Casimir inequalities for the spin-(½, 1, ½) Heisenberg three-leg triangular strip

Each cell n ∈ ℤ has spins aₙ, bₙ and cₙ of lengths ½, 1 and ½ (ħ = 1), and

H = Σₙ [2 (aₙ·aₙ₊₁ + bₙ·bₙ₊₁ + cₙ·cₙ₊₁) + 3 (aₙ·bₙ + bₙ·cₙ + bₙ·aₙ₊₁ + cₙ·bₙ₊₁)].

Bound the ground-state energy per cell, e, in exact rationals by adding angular momenta.

Bounds and percentage ranges are rounded outwards (lower ends down, upper ends up), but a fraction's decimal after ≈ is rounded to the nearest. The gap and percentages come from the printed bounds.

Averaged over n, let x = ⟨aₙ·aₙ₊₁ + cₙ·cₙ₊₁⟩/2, y = ⟨bₙ·bₙ₊₁⟩ and z = ⟨aₙ·bₙ + bₙ·cₙ + bₙ·aₙ₊₁ + cₙ·bₙ₊₁⟩/4, so that e = 4x + 2y + 12z. A block here is two groups of spins, with one coupling inside each and one between them. The pairs in a group of total length A add up to [A(A + 1) − Σs(s + 1)]/2, and groups of lengths A ≥ B have a scalar product in [−B(A + 1), AB]. A block's lowest level, averaged over its images under the lattice's symmetries, is a linear inequality on the means, and a linear program combines these.

Single bonds give x ≥ −3/4, y ≥ −2 and z ≥ −1, so e ≥ −3 − 4 − 12 = −19.

Blocks of three spins:
- With a₁ + a₂ of length 0 or 1, b₁·(a₁ + a₂) + 2 a₁·a₂ is at least 0 − 3/2 = −3/2 or −2 + 1/2 = −3/2, so x + z ≥ −3/4 (the last optimum had −7/4).
- (b₁ + c₁ + b₂)² ≥ 3/4 (spin ½ or more) puts its three pairs' sum at or above (3/4 − 2×2 − 3/4)/2, so y + 2z ≥ −2 (was −4).
- With b₁ + b₂ of length 0, 1 or 2, 4 c₁·(b₁ + b₂) + b₁·b₂ is at least 0 − 2 = −2, −4 − 1 = −5 or −6 + 1 = −5, so y + 8z ≥ −5 (was −10).
Then e = 4(x + z) + (4/3)(y + 2z) + (2/3)(y + 8z) ≥ −3 − 8/3 − 10/3 = −9. An optimal point is x = −1/4, y = −1, z = −1/2.

Blocks of four spins:
- With b₁ + a₂ of length ½ or 3/2, 3 (a₁ + b₂)·(b₁ + a₂) + 5 b₁·a₂ is at least −15/4 − 5 = −35/4 or −45/4 + 5/2 = −35/4, so 3x + 3y + 11z ≥ −35/4 (was −37/4).
Then e = (1/2)(3x + 3y + 11z) + (5/2)(x + z) + (1/2)(y + 8z) ≥ −35/8 − 15/8 − 5/2 = −35/4 = −8.75. An optimal point is x = −7/32, y = −3/4, z = −17/32. Such blocks of five or six gain nothing in x, y and z alone.

Bring in the uncoupled p = ⟨aₙ·bₙ₊₁ + bₙ·cₙ₊₁ + bₙ·aₙ₊₂ + cₙ·bₙ₊₂⟩/4, which must cancel in the end:
- With a₁ + b₁ + b₂ of length ½, 3/2 or 5/2, 3 a₂·(a₁ + b₁ + b₂) + a₁·b₁ + a₁·b₂ + b₁·b₂ is at least −9/4 − 2 = −17/4, −15/4 − 1/2 = −17/4 or −21/4 + 2 = −13/4, so 3x + y + 7z + p ≥ −17/4.
- a₁·b₂ ≤ ½×1, so p ≤ 1/2.
Then e = (2/9)(3x + 3y + 11z) + (10/9)(3x + y + 7z + p) + (2/9)(y + 8z) − (10/9)p ≥ −35/18 − 85/18 − 10/9 − 5/9 = −25/3 ≈ −8.3333. An optimal point is x = −1/12, y = −1, z = −1/2, p = 1/2.

Bring in the uncoupled q = ⟨cₙ·aₙ₊₁⟩ and r = ⟨aₙ·cₙ + cₙ·aₙ₊₂⟩/2, which must cancel in the end:
- With c₁ + b₂ + c₂ of length 0, 1 or 2, (b₁ + b₃)·(c₁ + b₂ + c₂) + 3 (c₁·b₂ + c₁·c₂ + b₂·c₂) is at least 0 − 21/4 = −21/4, −3 − 9/4 = −21/4 or −6 + 15/4 = −9/4, so 3x + 2y + 8z + 2p ≥ −21/4.
- With b₁ + c₂ + a₃ and c₁ + a₂ + b₂ of lengths (0, 0), (0, 1), (0, 2), (1, 0), (1, 1), (1, 2), (2, 0), (2, 1) or (2, 2), 2 (b₁ + c₂ + a₃)·(c₁ + a₂ + b₂) + b₁·c₂ + b₁·a₃ + c₂·a₃ + 3 (c₁·a₂ + c₁·b₂ + a₂·b₂) is at least −7, −4, 2, −6, −7, −3, −4, −7 or −7, so 2x + y + 7z + p + 2q + 2r ≥ −7/2.
- With b₁ + c₁ + c₂ of length 0, 1 or 2, −4 a₃·(b₁ + c₁ + c₂) + b₁·c₁ + b₁·c₂ + c₁·c₂ is at least 0 − 7/4 = −7/4, −2 − 3/4 = −11/4 or −4 + 5/4 = −11/4, so x + z − 3p − 4q − 4r ≥ −11/4.
Then e = (4/13)(3x + 2y + 8z + 2p) + (16/13)(2x + y + 7z + p + 2q + 2r) + (8/13)(x + z − 3p − 4q − 4r) + (2/13)(y + 2z) ≥ −21/13 − 56/13 − 22/13 − 4/13 = −103/13 ≈ −7.9231. An optimal point is x = −47/260, y = −6/5, z = −2/5, p = 29/65, q = 53/260, r = 1/260.

All two-group blocks of up to six among seven consecutive spins (ordered a₁, b₁, c₁, a₂, …), with 9 unknowns, give e ≥ −7.7628 from 9 inequalities, a separate certificate that is not printed. The uncoupled p, q and r were picked with hindsight, by trying subsets of the means in this program's certificate.

From above, take products of blocks in which two groups at full length are coupled to their least total spin. The projection theorem gives the moments, and a bond between blocks has their product. Periods of 1, 2 and 3 cells were searched.
- Single spins, repeated every cell: point a₁, c₁ up and b₁ down. Then x = 1/4, y = 1 and z = −1/2, so e ≤ −3.
- Pairs, repeated every three cells: couple b₁ with c₁ to total spin ½, pointing down, so that ⟨b₁·c₁⟩ = −1, ⟨bᶻ₁⟩ = −2/3 and ⟨cᶻ₁⟩ = 1/6; likewise b₂ with a₂, pointing up; likewise b₃ with c₃, pointing up; point a₁ up and c₂, a₃ down. Then x = (−2×1/12 + 2×1/12 − 1/4 − 1/36)/6 = −5/108, y = (−2×4/9 + 4/9)/3 = −4/27 and z = (−5×1/3 − 3×1 + 3×1/9 + 1/3)/12 = −1/3, so e ≤ −121/27 ≈ −4.4815.
- Up to four spins, repeated every cell: couple a₁ + c₁ (spin 1) with b₁ to a singlet, so that, for example, ⟨a₁·b₁⟩ = −1. Then x = 0, y = 0 and z = (−2×1 + 2×0)/4 = −1/2, so e ≤ −6.

Numerically, weighted clusters of 10 spins certify e ≥ −6.985 (1 s for the best cluster tried), and a matrix-product state of bond dimension 32 certifies e ≤ −6.898 (1 s). The gap between the rational bounds −7.7628 (from all two-group blocks) and −6 is 1.76, about 26% of |e| ≈ 6.898. By the numerical bounds, the rational lower bound's own error is 44 to 50% of that gap.

The matrix-product state has x = −0.0056, y = −0.0287, z = −0.5682, p = 0.1519, q = 0.2403 and r = 0.0325 (uncertified). Its excess over −103/13 is the sum of each inequality's slack times its multiplier:

inequality | slack | multiplier | product
3x + 2y + 8z + 2p ≥ −21/4 | 0.9340 | 4/13 | 0.2874
2x + y + 7z + p + 2q + 2r ≥ −7/2 | 0.1802 | 16/13 | 0.2218
x + z − 3p − 4q − 4r ≥ −11/4 | 0.6293 | 8/13 | 0.3873
y + 2z ≥ −2 | 0.8349 | 2/13 | 0.1284

These products, from the rounded means, add up to 1.0249.

With coupling J on the z bonds, e = 4x + 2y + 4Jz. Keep to coupled pairs. Other blocks then matter too:
- a₂·(a₁ + a₃) ≥ −½×(1 + 1), so x ≥ −1/2.
- b₂·(b₁ + b₃) ≥ −1×(2 + 1), so y ≥ −3/2.
- b₁·b₂ ≤ 1×1, so y ≤ 1.

J | optimal x, y, z | e ≥
0 to 7/3 | −1/2, −3/2, −1/4 | −5 − J
7/3 to 5 | −7/32, −3/4, −17/32 | −19/8 − (17/8)J
5 to 8 | 0, 1, −3/4 | 2 − 3J